Diffusion coefficient of a generalized exclusion process with up to 2 particles a site

Each site of an infinite chain holds 0 to 2 particles. Strings of adjacent sites change at these rates:
10 ⇌ 01: 4 both ways
11 ⇌ 02: 2 forward, 1 back
20 ⇌ 11: 1 forward, 2 back
21 ⇌ 12: 2 both ways
In equilibrium the sites are independent, and 0, 1, 2 have probabilities 1/11, 2/11, 8/11. Particles are conserved, so there is no gap: if nothing else is conserved, hydrodynamics predicts that a wave of small wave number k relaxes at the rate Dk². Bound the Green–Kubo coefficient D.

Bounds are rounded outwards (lower ones down, upper ones up). Percentages come from the printed bounds, and the one after “at least” is rounded down.

The density is 18/11, and the particle number's variance per site is χ = 50/121. By the Varadhan–Spohn formula, Dχ is the infimum of ΣPc(d + δG)². The sum is over the forward moves, of probability P, rate c and particle displacement d, and δG is the change in any weighted count G of local patterns. G = 0 gives Dχ ≤ (2/121)(4) + (4/121)(2) + (8/121) + (16/121)(2) = 56/121, so D ≤ 28/25.

Upper bounds. Let N count a pattern, with * for any site. Scaling one count optimally removes b²/A, where b = ΣPc·d·δG and A = ΣPc·δG². For G = N(12) − N(21), the flux Pc, in units of 1/14641, splits by (d, δG) as (1, −1): 480, (1, 0): 4600, (1, 1): 1152, (1, 2): 544. The distinct gains from a pattern of up to 3 sites that contains no 0, alone or less its mirror image:
G | b | A | D ≤
N(12) | 80/1331 | 0.2328 | 1.083
N(112) | 160/14641 | 0.1847 | 1.119
N(122) | 640/14641 | 0.1780 | 1.095
N(12) − N(21) | 160/1331 | 0.2601 | 0.9856
N(112) − N(211) | 320/14641 | 0.05748 | 1.100
N(122) − N(221) | 0.08743 | 0.2091 | 1.032
Together, N(12) − N(21) and N(1*2) − N(2*1) have A = [[3808,−768], [−768,3136]]/14641 and b = (160/1331, 0). The weights −A⁻¹b = (−0.486, −0.119) remove b·A⁻¹b, and give D ≤ 0.9786.

Lower bounds. Take other reversible rates a, of either sign, on the same moves, such that forward minus backward rates in a window equal h(window less its last site) − h(window less its first). Then ΣPa·δG = 0 for every G, and Cauchy–Schwarz gives Dχ ≥ (ΣPad)²/Σ(Pa²/c).
With each rule padded to 2 sites, take a = −1 for 10→01, 4 for 11→02, 2 for 20→11, 3 for 21→12. Then h = −[1] + 2[2], where brackets test a pattern. So Dχ ≥ (78/121)²/(273/242), and D ≥ 156/175.
With each rule padded to 4 sites, take a = 2 for 0100→0010, 11 for 0101→0011, 1 for 0102→0012, 11 for 1100→1010, 20 for 1101→1011, 10 for 1102→1012, 1 for 2100→2010, 10 for 2101→2011, 10 for 0110→0020, 12 for 0111→0021, 16 for 0112→0022, 8 for 1110→1020, 10 for 1111→1021, 14 for 1112→1022, 4 for 2110→2020, 6 for 2111→2021, 10 for 2112→2022, 5 for 0200→0110, 4 for 0201→0111, 2 for 0202→0112, 6 for 1200→1110, 5 for 1201→1111, 3 for 1202→1112, 8 for 2200→2110, 7 for 2201→2111, 5 for 2202→2112, 5 for 0210→0120, 7 for 0211→0121, 7 for 0212→0122, 7 for 1210→1120, 9 for 1211→1121, 9 for 1212→1122, 7 for 2210→2120, 9 for 2211→2121, 9 for 2212→2122, and otherwise 0. Then h = 2[*1*] + 9[*11] − [*12] + 5[*2*] + [*21] + 3[*22] − 9[1*1] + [1*2] + 9[11*] − 4[111] − 12[112] + [12*] + 10[121] − 2[122] + [2*1] + 3[2*2] − [21*] − 12[211] − 4[212] + 3[22*] − 2[221] − 6[222]. So Dχ ≥ (2484/1331)²/(8.764), and D ≥ 0.9617.

Optimizing over all patterns, or all such rates, within a window:
sites | independent choices of a | D ≥ | D ≤ | seconds
2 | 2 | 0.8914 | 0.9856 | <0.01
3 | 2 | 0.8914 | 0.9775 | 0.01
4 | 8 | 0.9629 | 0.9760 | 0.2
5 | 16 | 0.9650 | 0.9757 | 1
6 | 54 | 0.9727 | – | 0.6

So 0.9727 ≤ D ≤ 0.9757, a width of 0.31% of the upper bound. The uncorrelated estimate G = 0 is too high by at least 14%. With the same rates at other densities (a on 5 sites, G on 4):
density | bound from G = 0 | D ≥ | D ≤
34/107 | 1.769 | 1.570 | 1.606
22/23 | 1.170 | 0.8653 | 0.9076
150/79 | 1.422 | 1.382 | 1.385
1314/667 | 1.731 | 1.723 | 1.725